Confining the equilibrium size of ¹B₂ in two electrons on three charges 3/4 (isosceles triangle with apex angle 90°)

Two electrons move in the continuum around fixed point charges: X(1) and X(3) are each a distance R from X(2), at an angle of 90°. In atomic units Ĥ = h₁ + h₂ + 1/r₁₂ + C/R, with h = −∇²/2 − (3/4)/r_X(1) − (3/4)/r_X(2) − (3/4)/r_X(3). Here C/R is the centres' exact repulsion, so C is 2·(9/16)/1 + (9/16)/1.414 ≈ 1.523. The point group is C2v, with X(1) at (0, 0.71, −0.24)R, X(2) at (0, 0, 0.47)R and X(3) at (0, −0.71, −0.24)R. E(R) is the lowest level in ¹B₂ (transforming like y). Where is its minimum, with the shape held fixed?

Bounds are rounded outwards (lower ones down, upper ones up), C is rounded down in the bound for small R, and each chord's constant term comes from its rounded slope. Gaps and percentages come from the printed numbers, and the gaps are rounded up.

At each size, h is replaced by certified lower bounds on its levels, and 1/r₁₂ by the smaller (Q r₁₂ Q)⁻¹ on a set Q of orbital pairs. That is Bazley's lower bound on E, and it also gives a ρ below the next level. A normalized ψ of K correlated Gaussians gives the upper bound λ, with residual r = (Ĥ − λ)ψ. For a shift c that makes Ĥ + c positive, (Ĥ − E)(Ĥ − ρ)/(Ĥ + c) ≥ 0. This weighted form of Temple's inequality puts E within the gap μ(ρ + c)/(ρ − λ) of λ, for a certified μ ≥ ⟨r|(Ĥ + c)⁻¹|r⟩, rounded up far enough to cover the rounding of λ. An uncertified scan with a small basis locates the well and guides the choice of sizes. At R = 4.65, where ρ = −0.441 and c = 1.883:

K | λ | weighted gap
8 | −0.6028 | 0.00793·1.442/0.1618 ≤ 0.0707
16 | −0.6061 | 0.00219·1.442/0.1651 ≤ 0.0192
32 | −0.60691 | 0.000397·1.442/0.16591 ≤ 0.00346
64 | −0.607065 | 4.36×10⁻⁵·1.442/0.166065 ≤ 0.000379
128 | −0.6070800 | 4.51×10⁻⁶·1.442/0.1660800 ≤ 0.0000392
256 | −0.60708152 | 5.95×10⁻⁷·1.442/0.16608152 ≤ 0.00000517

The well's lowest upper bound is U = −0.60708152, at R = 4.65. Other sizes, each with its own c, can do with fewer Gaussians where they lie well above that:

R | Bazley | ρ | K | λ | weighted gap | best lower bound L | seconds
0.8 | 0.0054 | 0.081 | 8 | 0.020 | 0.0179·3.678/0.061 ≤ 1.080 | 0.0054 | 12
1.7 | −0.5190 | −0.405 | 32 | −0.5072 | 0.000666·2.34/0.1022 ≤ 0.0153 | −0.5190 | 14
2.7 | −0.5954 | −0.462 | 64 | −0.58649 | 8.63×10⁻⁵·1.625/0.12449 ≤ 0.00113 | −0.58762 | 15
3.4 | −0.6069 | −0.453 | 64 | −0.600687 | 7.18×10⁻⁵·1.51/0.147687 ≤ 0.000735 | −0.601422 | 18
3.9 | −0.6089 | −0.453 | 128 | −0.6051042 | 6.61×10⁻⁶·1.467/0.1521042 ≤ 0.0000638 | −0.6051680 | 30
4.2 | −0.6100 | −0.446 | 128 | −0.6064180 | 6.04×10⁻⁶·1.462/0.1604180 ≤ 0.0000551 | −0.6064731 | 26
4.4 | −0.6098 | −0.443 | 256 | −0.60688228 | 8.08×10⁻⁷·1.441/0.16388228 ≤ 0.00000711 | −0.60688939 | 62
4.51 | −0.6097 | −0.442 | 256 | −0.60701742 | 6.98×10⁻⁷·1.451/0.16501742 ≤ 0.00000614 | −0.60702356 | 68
4.57 | −0.6096 | −0.441 | 256 | −0.60705893 | 7.92×10⁻⁷·1.436/0.16605893 ≤ 0.00000685 | −0.60706578 | 60
4.6 | −0.6096 | −0.441 | 256 | −0.60707172 | 6.43×10⁻⁷·1.438/0.16607172 ≤ 0.00000557 | −0.60707729 | 68
4.65 | −0.6097 | −0.441 | 256 | −0.60708152 | 5.95×10⁻⁷·1.442/0.16608152 ≤ 0.00000517 | −0.60708669 | 71
4.72 | −0.6095 | −0.440 | 256 | −0.60707221 | 5.86×10⁻⁷·1.448/0.16707221 ≤ 0.00000508 | −0.60707729 | 69
4.755 | −0.6103 | −0.440 | 256 | −0.60705793 | 6.53×10⁻⁷·1.45/0.16705793 ≤ 0.00000567 | −0.60706360 | 69
4.82 | −0.6095 | −0.439 | 256 | −0.60701524 | 7.19×10⁻⁷·1.436/0.16801524 ≤ 0.00000615 | −0.60702139 | 60
4.94 | −0.6091 | −0.437 | 256 | −0.60688495 | 5.83×10⁻⁷·1.445/0.16988495 ≤ 0.00000496 | −0.60688991 | 62
5.15 | −0.6087 | −0.434 | 128 | −0.6065134 | 3.74×10⁻⁶·1.441/0.1725134 ≤ 0.0000313 | −0.6065447 | 26
5.55 | −0.6078 | −0.429 | 128 | −0.6054161 | 3.09×10⁻⁶·1.447/0.1764161 ≤ 0.0000254 | −0.6054415 | 21
6.3 | −0.6043 | −0.424 | 64 | −0.602529 | 2.16×10⁻⁵·1.485/0.178529 ≤ 0.000180 | −0.602709 | 13
7.7 | −0.5990 | −0.406 | 32 | −0.59649 | 0.000134·1.527/0.19049 ≤ 0.00108 | −0.59757 | 21
10 | −0.5894 | −0.445 | 16 | −0.58851 | 0.000533·1.533/0.14351 ≤ 0.00570 | −0.5894 | 28
13.5 | −0.5828 | −0.403 | 8 | −0.5798 | 0.00368·1.615/0.1768 ≤ 0.0337 | −0.5828 | 24
19 | −0.5775 | −0.393 | 8 | −0.5742 | 0.00366·1.657/0.1812 ≤ 0.0335 | −0.5775 | 9.2
27 | −0.5725 | −0.389 | 8 | −0.5702 | 0.00366·1.685/0.1812 ≤ 0.0341 | −0.5725 | 27
39 | −0.5695 | −0.375 | 8 | −0.5672 | 0.00365·1.716/0.1922 ≤ 0.0326 | −0.5695 | 21
57 | −0.5672 | −0.363 | 8 | −0.5651 | 0.00365·1.741/0.2021 ≤ 0.0315 | −0.5672 | 17

Scaling lengths by R turns R²Ĥ into a kinetic energy plus R times a fixed potential, so R²E is concave and lies above its chords. Between sizes a and b, R²(E − U) is therefore at least its own chord less |U|(R − a)(b − R). Give each size with L > U the reach w = R√((L − U)/|U|), rounded down. By Cauchy–Schwarz, E stays above U between two sizes whose reaches add up to more than the step between them:

R | L − U | w | w + next w, against the step
0.8 | 0.61248152 | 0.803 | 1.45 > 0.9
1.7 | 0.08808152 | 0.647 | 1.13 > 1
2.7 | 0.01946152 | 0.483 | 0.811 > 0.7
3.4 | 0.00565952 | 0.328 | 0.546 > 0.5
3.9 | 0.00191352 | 0.218 | 0.35 > 0.3
4.2 | 0.00060842 | 0.132 | 0.2102 > 0.2
4.4 | 0.00019213 | 0.0782 | 0.1222 > 0.11
4.51 | 0.00005796 | 0.044 | 0.0672 > 0.06
4.57 | 0.00001574 | 0.0232 | 0.0353 > 0.03
4.6 | 0.00000423 | 0.0121 | —
4.65 | −0.00000517 | no reach | —
4.72 | 0.00000423 | 0.0124 | 0.0382 > 0.035
4.755 | 0.00001792 | 0.0258 | 0.0737 > 0.065
4.82 | 0.00006013 | 0.0479 | 0.1356 > 0.12
4.94 | 0.00019161 | 0.0877 | 0.2407 > 0.21
5.15 | 0.00053682 | 0.153 | 0.441 > 0.4
5.55 | 0.00164002 | 0.288 | 0.822 > 0.75
6.3 | 0.00437252 | 0.534 | 1.497 > 1.4
7.7 | 0.00951152 | 0.963 | 2.663 > 2.3
10 | 0.01768152 | 1.7 | 4.39 > 3.5
13.5 | 0.02428152 | 2.69 | 6.88 > 5.5
19 | 0.02958152 | 4.19 | 10.63 > 8
27 | 0.03458152 | 6.44 | 16.14 > 12
39 | 0.03758152 | 9.7 | 24.3 > 18
57 | 0.03988152 | 14.6 | —

For small R, uniting the centres and dropping the electrons' repulsion (1s², charge 9/4) gives E ≥ −5.0625 + 1.5227/R, which is at least 0.01 up to R = 0.3. Its reach there is 0.302, and 1.105 > 0.5 joins it to R = 0.8. Over R ≤ 57, then, E is lowest between R = 4.6 and 4.72 (±1.3%), which proves a local minimum. The chords there, rounded down to R²E ≥ 13.00408240 − 5.61952997R and 13.31042742 − 5.68541062R, keep E above −0.6071001 and −0.6071161, so that minimum is in [−0.6071161, −0.60708152]. Reaching R = 57 from there costs at least 0.03988152. The minimum is between 0.04458152 and 0.0446161 below separated centres with one 1s electron on a charge 3/4 and one 1s electron on another charge 3/4 (−9/32 − 9/32 = −0.5625), a depth known to ±0.039%. Other ways of breaking up, or of changing shape, may lie lower. Bazley's bounds alone first exceed U at R = 3.4 and 6.3, going outwards.